Gap of a valence-bond solid of spins 3/2 and 1

An infinite chain repeats the sites A, B, C, D, of spins 3/2, 1, 1, 3/2. H = Σhᵢ has 2P(5/2) on AB, 4P(2) on BC, 3P(5/2) on CD and P(2) + P(3) on DA, where P(J) projects two neighbours on total spin J. Bound the bulk gap Δ.

All bounds are rounded outwards (lower ones down, upper ones up). The percentage width comes from the printed bounds, as does the percentage after “at least”, which is rounded down.

The ground state Ω has n = 1, 1, 1, 2 spin-½ singlets on AB, BC, CD, DA, which caps J at 3/2, 1, 3/2, 1, and is unique by the AKLT argument. With x = Sᵢ·Sᵢ₊₁:
AB: J = 1/2, 3/2, 5/2 has x = −5/2, −1, 3/2, so h = (2x + 5)(x + 1)/10
BC: J = 0, 1, 2 has x = −2, −1, 1, so h = 2(x + 2)(x + 1)/3
CD: J = 1/2, 3/2, 5/2 has x = −5/2, −1, 3/2, so h = 3(2x + 5)(x + 1)/20
DA: J = 0, 1, 2, 3 has x = −15/4, −11/4, −3/4, 9/4, so h = −(4x + 15)(4x + 11)(x − 3)/360

Upper bounds. The single mode ΣuᵢSᵢᶻΩ is orthogonal to Ω. Sᵢᶻ raises a bond's total spin J by at most 1, so the bond costs K|uᵢ − uᵢ₊₁|², with K the product of the top J's probability, the mean squared matrix element and the first penalty. Correlations are ⟨SᵢᶻSⱼᶻ⟩ = (Sᵢ+1)(Sⱼ+1)/3 times −n/(n+2) for each bond between.
bond | J: probability | squared element | K | −n/(n+2)
AB | 1/2: 4/9, 3/2: 5/9 | 3/2 → 5/2: 3/10 | 1/3 | −1/3
BC | 0: 1/3, 1: 2/3 | 1 → 2: 5/18 | 20/27 | −1/3
CD | 1/2: 4/9, 3/2: 5/9 | 3/2 → 5/2: 3/10 | 1/2 | −1/3
DA | 0: 3/8, 1: 5/8 | 1 → 2: 2/3 | 5/12 | −1/2
For uᵢ = (−1)ⁱ a cell has energy 215/27 and squared norm 1901/159, so Δ ≤ 0.667. Multiplying uᵢ by 4, 1, 0, 3 on A, B, C, D changes these to 3671/108 and 44141/636, so Δ ≤ 0.490. Optimizing a plane wave that alters Ω's matrix-product tensors on 1, 2, 3, 4 sites (11, 36, 108, 374 parameters, 0.5 s) gives Δ ≤ 0.482, 0.4599, 0.4580, 0.4577 at a phase per cell of 0. On 3 sites, waves with Sᶻ = 0, 1, 2 give 0.4580, 0.4580, 0.956.

On three sites the penalized spins of the two bonds overlap by 6j symbols. The lowest sectors of h₁ + h₂ with several states in which both bonds can be penalized:
sites | total spin | bond spins | overlaps | least nonzero level
ABC | 3/2 | 5/2 × 2 | [[√5/10]] | 5E² − 30E + 38 = 0, E = (15 − √35)/5
ABC | 5/2 | 5/2 × 2 | [[√30/10]] | 5E² − 30E + 28 = 0, E = (15 − √85)/5
BCD | 3/2 | 2 × 5/2 | [[√5/10]] | 5E² − 35E + 57 = 0, E = (35 − √85)/10
BCD | 5/2 | 2 × 5/2 | [[√30/10]] | 5E² − 35E + 42 = 0, E = (35 − √385)/10
CDA | 1 | 5/2 × 2 | [[√5/10]] | 20E² − 80E + 57 = 0, E = (20 − √115)/10
CDA | 2 | 5/2 × 2,3 | [[√35/10,√2/10]] | (E − 1)(100E² − 400E + 189) = 0, E = (20 − √211)/10
CDA | 3 | 5/2 × 2,3 | [[2√5/5,√5/5]] | 1
DAB | 1 | 2 × 5/2 | [[√5/10]] | 10E² − 30E + 19 = 0, E = (15 − √35)/10
DAB | 2 | 2,3 × 5/2 | [[√35/10], [√2/10]] | (E − 1)(50E² − 150E + 63) = 0, E = (15 − 3√11)/10
DAB | 3 | 2,3 × 5/2 | [[2√5/5], [√5/5]] | 1
Over all sectors, listed or not, the nonzero levels are at least 1.156 on ABC; 1.5378 on BCD; 0.5474 on CDA; 0.505 on DAB. As H² ≥ Σ(hᵢ + hᵢ₊₁)² − Σhᵢ², and h² is at most its largest weight times h, H² ≥ γH holds with γ, set by BC, equal to 1.156 + 1.5378 − 4, which is not positive.

Lower bounds. Let εₘ be the least nonzero level of m consecutive terms with open ends. Terms more than 1 apart commute, so their products are ≥ 0, and ‖h‖ ≤ 4. Squaring the block and adding its translates, as Knabe did, then gives Δ ≥ (mεₘ − 4)/(m − 1), which no length below makes positive. Gosset and Mozgunov's weights j(m + 1 − j) on the terms give (28/27)(ε₆ − 3/7) at m = 6. More flexibly, a semidefinite program makes Σᵢⱼhᵢhⱼ/(m − |i − j|) − γΣhᵢ/m + Y⊗1 − 1⊗Y ≥ 0 on the block, where Y acts on the excited states of m − 1 terms, within each total spin. Over all translates Y cancels and only distant products are missing, so H² ≥ γH and Δ ≥ γ.
m | largest matrix | εₘ ≥ | its total spin and sites | Gosset–Mozgunov | unknowns in Y | γ | seconds
2 | 3 | 0.5050 | 2, DAB | none | 5 | fails (≈ −0.30) | 0.03
3 | 8 | 0.4446 | 2, CDAB | none | 42 | 0.354 | 0.1
4 | 24 | 0.4556 | 1, BCDAB | none | 344 | 0.437 | 0.3
5 | 81 | 0.4569 | 5/2, ABCDAB | none | 3084 | 0.4547 | 8
6 | 220 | 0.4573 | 2, DABCDAB | 0.0297 | – | not run | 0.4

What mattered at m = 4. Each version of that inequality is limited by a worst block state (uncertified), whose products at distance 0, 1, … add up to about the best γ, in units of its energy. With Y = 0 it has 10, 67, 19, 4% of its energy on successive terms, whereas Y forces equal shares, on average over where the block starts.
version | % of its energy in the leading parts of h | products by distance | γ
Y = 0 | DA(2): 66, AB(5/2): 19, CD(5/2): 10, BC(2): 4, the rest: 1 | 1.505, −1.423, 0.109, 0.001 | 0.192
no products beyond distance 1 | DA(2): 57, AB(5/2): 18, CD(5/2): 16, BC(2): 9, the rest: <1 | 1.759, −1.569 | 0.189
full | DA(2): 69, AB(5/2): 17, CD(5/2): 10, BC(2): 4, the rest: <1 | 1.486, −1.137, 0.085, 0.005 | 0.437

So 0.4547 ≤ Δ ≤ 0.4577, a width of 0.66% of the upper bound. The bound from the best explicit u above is too high by at least 7.0%.